Bound states of a waveguide junction with four leads

· · · A · B ·
← C · D E F G
· H I J · · ·
· · K · · · ·
· · L · · · ·
M N O → · · ·
↓ · ↓ · · · ·

The lettered columns are 2, 1, 2, 3, 1, 1 and 1 wide, and the rows, from the top, 1, 3, 2, 2, 3 and 1 high. Each arrow continues its row or column to infinity. With hard walls, bound the eigenvalues λₙ of −∇² below the continuum.

Bounds are rounded outwards (lower ones down, upper ones up). Gaps and binding energies come from the printed numbers.

The leads are 1, 2 and 3 wide, so the continuum's edge is π²/9 = 1.096623. Hersch's method gives each shared border its own number p, and adds p∫ψ² over that border to the energy on one side and −p∫ψ² on the other, which changes nothing in total. Each piece then separates into intervals with these Robin coefficients at their ends (∞ at walls), and λ₁ is at least the lowest piece's level. The table gives each interval's two coefficients and its ground state, with rounded constants and coordinates measured within the piece, and adds up the exact levels, each rounded down.

piece | x ends: ground state | y ends: ground state | level ≥
A | (∞, ∞): sin(πx/3) | (−1, ∞): (1−y) | 1.096
B | (∞, ∞): sin(πx) | (−3, ∞): sinh(2.98(1−y)) | 9.869 − 8.909 = 0.960
C | (0.51, ∞): sin(1.84(1−x)) | (−1.6, ∞): sinh(1.60(3−y)) | 3.389 − 2.560 = 0.829
D | (∞, 0.5): sin(0.725x) | (0.3, 1): sin(0.532(3−y) + 0.49) | 0.525 + 0.282 = 0.807
E | (−0.5, 0.5): exp(−0.5x) | (∞, ∞): sin(πy/3) | −0.250 + 1.096 = 0.846
F | (−0.5, 1): 1 + 1.00(1−x) | (∞, 3): sin(0.945y) | 0.893
G | (−1, ∞): (1−x) | (∞, ∞): sin(πy/3) | 1.096
H | (∞, −1.2): sinh(0.790x) | (∞, 1.6): sin(1.24y) | −0.625 + 1.539 = 0.914
I | (1.2, −0.7): sinh(0.674x + 0.64) | (1.2, ∞): sin(1.18(2−y)) | −0.455 + 1.396 = 0.941
J | (0.7, ∞): sin(0.770(3−x)) | (∞, −0.3): sin(0.526y) | 0.592 + 0.277 = 0.869
K | (∞, ∞): sin(πx/2) | (1.2, −1.2): exp(1.2y) | 2.467 − 1.440 = 1.027
L | (∞, ∞): sin(πx/2) | (0.8, −1.2): cosh(1.20y + 0.80) | 2.467 − 1.441 = 1.026
M | (∞, −1.9): sinh(1.90x) | (1.28, ∞): sin(2.12(1−y)) | −3.603 + 4.473 = 0.870
N | (1.9, −3): cosh(3.00x + 0.75) | (∞, ∞): sin(πy) | −9.020 + 9.869 = 0.849
O | (3, 3.01): sin(1.19(2−x) + 0.38) | (1.28, −0.8): sinh(0.686y + 0.60) | 1.423 − 0.471 = 0.952

The leads at M and O, with p = −1.28, have π²/4 − 1.28² ≥ 0.829, the lead at C, with p = −0.51, has π²/9 − 0.51² ≥ 0.836 and the lead at O, with p = −3.01, has π² − 3.01² ≥ 0.809. So λ₁ ≥ 0.807.

Cutting off a lead 1.5 widths down with a Robin wall of coefficient κ leaves a tail that costs at least its threshold minus κ². So λₙ is at least the smaller of that and the cut region's n-th level, which finite elements bound by Lehmann–Goerisch. The same functions, with tails that decay at the rate κ, give upper bounds. Binding is the edge minus the upper bound.

n | widest lead's κ | lower | upper | binding/edge | gap/binding
1 | 0.3821 | 0.950526 | 0.950546 | 13.3% | 0.014%

Neumann cuts at the arrows' tails (Robin ones in narrower leads) leave level 2 at or above 1.662, so exactly one level lies below the edge. The maps give the trial probabilities in percent (uncertified).

n = 1, with under 1% in the leads:
 ·  ·  ·  2  · <1  ·
 · <1  · 69 13  5  1
 · <1 <1 10  ·  ·  ·
 ·  · <1  ·  ·  ·  ·
 ·  · <1  ·  ·  ·  ·
<1 <1 <1  ·  ·  ·  ·